Ground-state positivity for a cluster–Ising model on a bow tie

Each site has a spin ½ with Pauli matrices X, Y, Z, and a string is a product of these. Without a trial state, bound ⟨O⟩ from below in every ground state, for
  (a) H = −2X₁Z₂Z₃ − 2Z₁X₂Z₃ − 2Z₁Z₂X₃Z₄Z₅ − 2Z₃X₄Z₅ − 2Z₃Z₄X₅ − Z₁Z₂ − Z₁Z₃ − Z₂Z₃ − Z₃Z₄ − Z₃Z₅ − Z₄Z₅
    O = Z₁Z₂X₃Z₄Z₅
  (b) H = −X₁Z₂Z₃ − Z₁X₂Z₃ − Z₁Z₂X₃Z₄Z₅ − Z₃X₄Z₅ − Z₃Z₄X₅ + Z₁Z₂ + 2Z₁Z₃ + 2Z₂Z₃ + 2Z₃Z₄ + 2Z₃Z₅ + Z₄Z₅
    O = Z₃X₄Z₅

Lower bounds are rounded down. Percentages come from the rounded numbers as printed.

(a) No operator A can lower a ground state's energy E₀, so ⟨A†[H, A]⟩ = ⟨A†(H − E₀)A⟩ ≥ 0. Write Re for the Hermitian part. Squares have nonnegative means in any state. Take
  A₁ = 2Z₃ − iZ₁Z₂Y₃Z₄Z₅
    [H, A₁] = 8iZ₁Z₂Y₃Z₄Z₅ − 4Z₃ + 2Z₂X₃Z₄Z₅ + 2Z₁X₃Z₄Z₅ + 2Z₁Z₂X₃Z₅ + 2Z₁Z₂X₃Z₄
    Re(A₁†[H, A₁]) = −16 + 20Z₁Z₂X₃Z₄Z₅ + 2Z₁Z₃ + 2Z₂Z₃ + 2Z₃Z₄ + 2Z₃Z₅
  A₂ = 9 − 4Z₁Z₂X₃Z₄Z₅ − 2Z₁Z₃ − 2Z₂Z₃ − 2Z₃Z₄ − 2Z₃Z₅
    A₂² = 113 − 72Z₁Z₂X₃Z₄Z₅ − 36Z₁Z₃ − 36Z₂Z₃ − 36Z₃Z₄ − 36Z₃Z₅ + 8Z₁Z₂ + 8Z₁Z₄ + 8Z₁Z₅ + 8Z₂Z₄ + 8Z₂Z₅ + 8Z₄Z₅
Let W = 18Re(A₁†[H, A₁]) + A₂², and compare it with O term by term:
operator | coefficient in W | in 288·O
Z₁Z₂X₃Z₄Z₅ | 18·20 − 72 = 288 | 288
Z₁Z₃ | 18·2 − 36 = 0 | 0
Z₂Z₃ | 18·2 − 36 = 0 | 0
Z₃Z₄ | 18·2 − 36 = 0 | 0
Z₃Z₅ | 18·2 − 36 = 0 | 0
Z₁Z₂ | 8 | 0
Z₁Z₄ | 8 | 0
Z₁Z₅ | 8 | 0
Z₂Z₄ | 8 | 0
Z₂Z₅ | 8 | 0
Z₄Z₅ | 8 | 0
1 | 18·(−16) + 113 = −175 | 0
So 288·O = W + 175 − 8Z₁Z₂ − 8Z₁Z₄ − 8Z₁Z₅ − 8Z₂Z₄ − 8Z₂Z₅ − 8Z₄Z₅. As ⟨W⟩ ≥ 0 and no string's mean exceeds 1 in size, ⟨O⟩ ≥ (175 − 8 − 8 − 8 − 8 − 8 − 8)/288 = 127/288 ≥ 0.4409.

Numerically (uncertified) the mean is 0.814, of which the bound proves 54%.

(b) A commutator with H has mean 0 in any eigenstate. Take
  A₁ = 9Z₄ − 5iZ₃Y₄Z₅ + Z₃ + Z₃Z₄Z₅
    [H, A₁] = 2iZ₁Z₂Y₃Z₄Z₅ + 2iZ₁Z₂Y₃ + 18iZ₃Y₄Z₅ − 10Z₄ − 20X₄Z₅ + 2iY₄ + 2iY₅ − 10Z₃X₄
    Re(A₁†[H, A₁]) = −180 + 4Z₁Z₂X₃Z₄Z₅ + 194Z₃X₄Z₅ + 26X₄ + 2Z₃Z₄X₅ − 110Z₃Z₄ − 50Z₄Z₅ − 20Z₃Z₅ − 10Z₁Z₂X₃X₄ + 4Z₁Z₂X₃
  A₂ = 5Z₃Z₄X₅ − 3iZ₄Y₅
    [H, A₂] = 6Z₁Z₂X₃X₅ − 6Z₃Z₅ − 6X₅ + 10iZ₃Y₅ + 20iZ₄Y₅ − 12Z₃Z₄X₅
    Re(A₂†[H, A₂]) = −120 + 18Z₁Z₂X₃Z₄Z₅ + 18Z₃Z₄X₅ − 60Z₃Z₄ − 68Z₄Z₅ − 136Z₃Z₅
  A₃ = 9 − Z₁Z₂X₃Z₄Z₅ + 10Z₃Z₄ + 4Z₃Z₅ + 3Z₄Z₅ − 5iY₄Z₅
    A₃†A₃ = 232 − 18Z₁Z₂X₃Z₄Z₅ + 204Z₃Z₄ + 132Z₃Z₅ + 134Z₄Z₅ − 6Z₁Z₂X₃ + 10Z₁Z₂X₃X₄ − 100Z₃X₄Z₅ − 30X₄
  i[H, Y₄Z₅]/2 = −Z₁Z₂X₃X₄ + Z₃Z₄ + 2Z₃X₄Z₅ + X₄, whose mean is 0
  i[H, Z₃Y₄]/2 = Z₄Z₅ − X₄X₅ + 2X₄ + Z₃X₄Z₅, whose mean is 0
Let W = 6Re(A₁†[H, A₁]) + 3Re(A₂†[H, A₂]) + 4A₃†A₃ − 18(i[H, Y₄Z₅]/2) − 9(i[H, Z₃Y₄]/2):
operator | in W | in 719·O
Z₃X₄Z₅ | 6·194 + 4·(−100) − 18·2 − 9 = 719 | 719
Z₁Z₂X₃Z₄Z₅ | 6·4 + 3·18 + 4·(−18) = 6 | 0
X₄ | 6·26 + 4·(−30) − 18 − 9·2 = 0 | 0
Z₃Z₄X₅ | 6·2 + 3·18 = 66 | 0
Z₃Z₄ | 6·(−110) + 3·(−60) + 4·204 − 18 = −42 | 0
Z₄Z₅ | 6·(−50) + 3·(−68) + 4·134 − 9 = 23 | 0
Z₃Z₅ | 6·(−20) + 3·(−136) + 4·132 = 0 | 0
Z₁Z₂X₃X₄ | 6·(−10) + 4·10 − 18·(−1) = −2 | 0
Z₁Z₂X₃ | 6·4 + 4·(−6) = 0 | 0
X₄X₅ | −9·(−1) = 9 | 0
1 | 6·(−180) + 3·(−120) + 4·232 = −512 | 0
So 719·O = W + 512 − 6Z₁Z₂X₃Z₄Z₅ − 66Z₃Z₄X₅ + 42Z₃Z₄ − 23Z₄Z₅ + 2Z₁Z₂X₃X₄ − 9X₄X₅. Thus ⟨O⟩ ≥ (512 − 6 − 66 − 42 − 23 − 2 − 9)/719 = 364/719 ≥ 0.5062.

Numerically the mean is 0.727, of which the bound proves 70%.